Two electrons in a triple well, in one dimension

Two electrons (ħ = m = 1) move in the continuum on the whole line, in the potential v(x) = −3 exp(−(x + 2)²) − 4 exp(−x²) − 3 exp(−(x − 2)²). They have the softened Coulomb repulsion w(r) = 2/√(r² + 1). E is the lowest singlet, and E′ the lowest triplet.

Bounds, including those on v and orbital energies, are rounded outwards (lower ones down, upper ones up). Gaps come from the printed numbers.

Cutting the line at ±6 with Neumann conditions can only lower E, and v ≥ −0.001 outside. With one or two electrons out there, their repulsion dropped and the rest bounded as below, the energy is at least −3.189 − 0.001 = −3.190 or −2 × 0.001 = −0.002. So a lower bound for |x| < 6 holds on the whole line, up to −3.190.

Inside the cuts, orbitals 1 to 4 have energies of at least −3.189, −2.358, −2.003, −1.079. Dropping w gives E ≥ −2 × 3.189 = −6.378.

A preliminary trial state gives E ≤ −4.92. Bazley's inequality w ≥ P[P(w + c)⁻¹P]⁻¹P − c holds for any projection P and shift c > 0. If P keeps the orbital products with energy under the cutoff −4.92 + c, all others stay at or above −4.92, and a finite matrix gives the bound. For the orbitals (1,1) alone, ⟨w⟩ ≈ 1.576 would become 1/0.5015 − 0.5 ≈ 1.494 at c = 0.5. The cutoff −4.42 keeps (1,1), (1,2), (1,3) and (2,2), where 1/(w + 0.5) ≈ [[0.501, 0, −0.084, −0.054], [0, 0.594, 0, 0], [−0.084, 0, 0.670, 0.129], [−0.054, 0, 0.129, 0.693]]. From unrounded entries and orbital energies, H becomes [[−4.8316, 0, 0.2325, 0.1177], [0, −4.3619, 0, 0], [0.2325, 0, −4.1171, −0.2736], [0.1177, 0, −0.2736, −3.7123]], which gives −4.932. The final trial state's main configurations in the first eight orbitals have these uncertified weights.
orbitals | energy | in that matrix's lowest state | in the final trial state
(1,1) | −2 × 3.189 = −6.378 | 0.8709 | 0.8623
(1,3) | −3.189 − 2.003 = −5.192 | 0.1028 | 0.1077
(2,2) | −2 × 2.358 = −4.716 | 0.0262 | 0.0283
(2,4) | −2.358 − 1.079 = −3.437 | left out | 0.0012
all others | – | 0.0001 | 0.0005

Rayleigh–Ritz with walls at ±6 gives upper bounds, and gaps are relative to w's effect, 1.45.
c | cutoff | Neumann states | lower | upper | gap | time
0.5 | −4.42 | 4 | −4.9319 | −4.9232 | 0.60% | 90 ms
2 | −2.92 | 12 | −4.9285 | −4.9266 | 0.13% | 0.099 s
5 | 0.08 | 40 | −4.92791 | −4.92772 | 0.013% | 0.10 s
10 | 5.08 | 105 | −4.927863 | −4.927844 | 0.0013% | 0.14 s
So −4.927863 ≤ E ≤ −4.927844. Removing one electron leaves one electron in [−3.18857, −3.18856], costing 1.739274 to 1.739303.

The same method encloses the other state.
state | bound without w (inside the cuts) | main orbitals and weight | lower | upper | minus E
lowest triplet | −5.547 | (1,2), 95% | −4.627354 | −4.627341 | [0.300490, 0.300522]

Other repulsions give:
w | E | E′ − E
0.2/√(r² + 1) | [−6.22042, −6.22041] | [0.77230, 0.77232]
0.5/√(r² + 1) | [−5.98893, −5.98892] | [0.68528, 0.68531]
1/√(r² + 1) | [−5.61473, −5.61471] | [0.54504, 0.54507]
3/√(r² + 1) | [−4.35554, −4.35553] | [0.13706, 0.13709]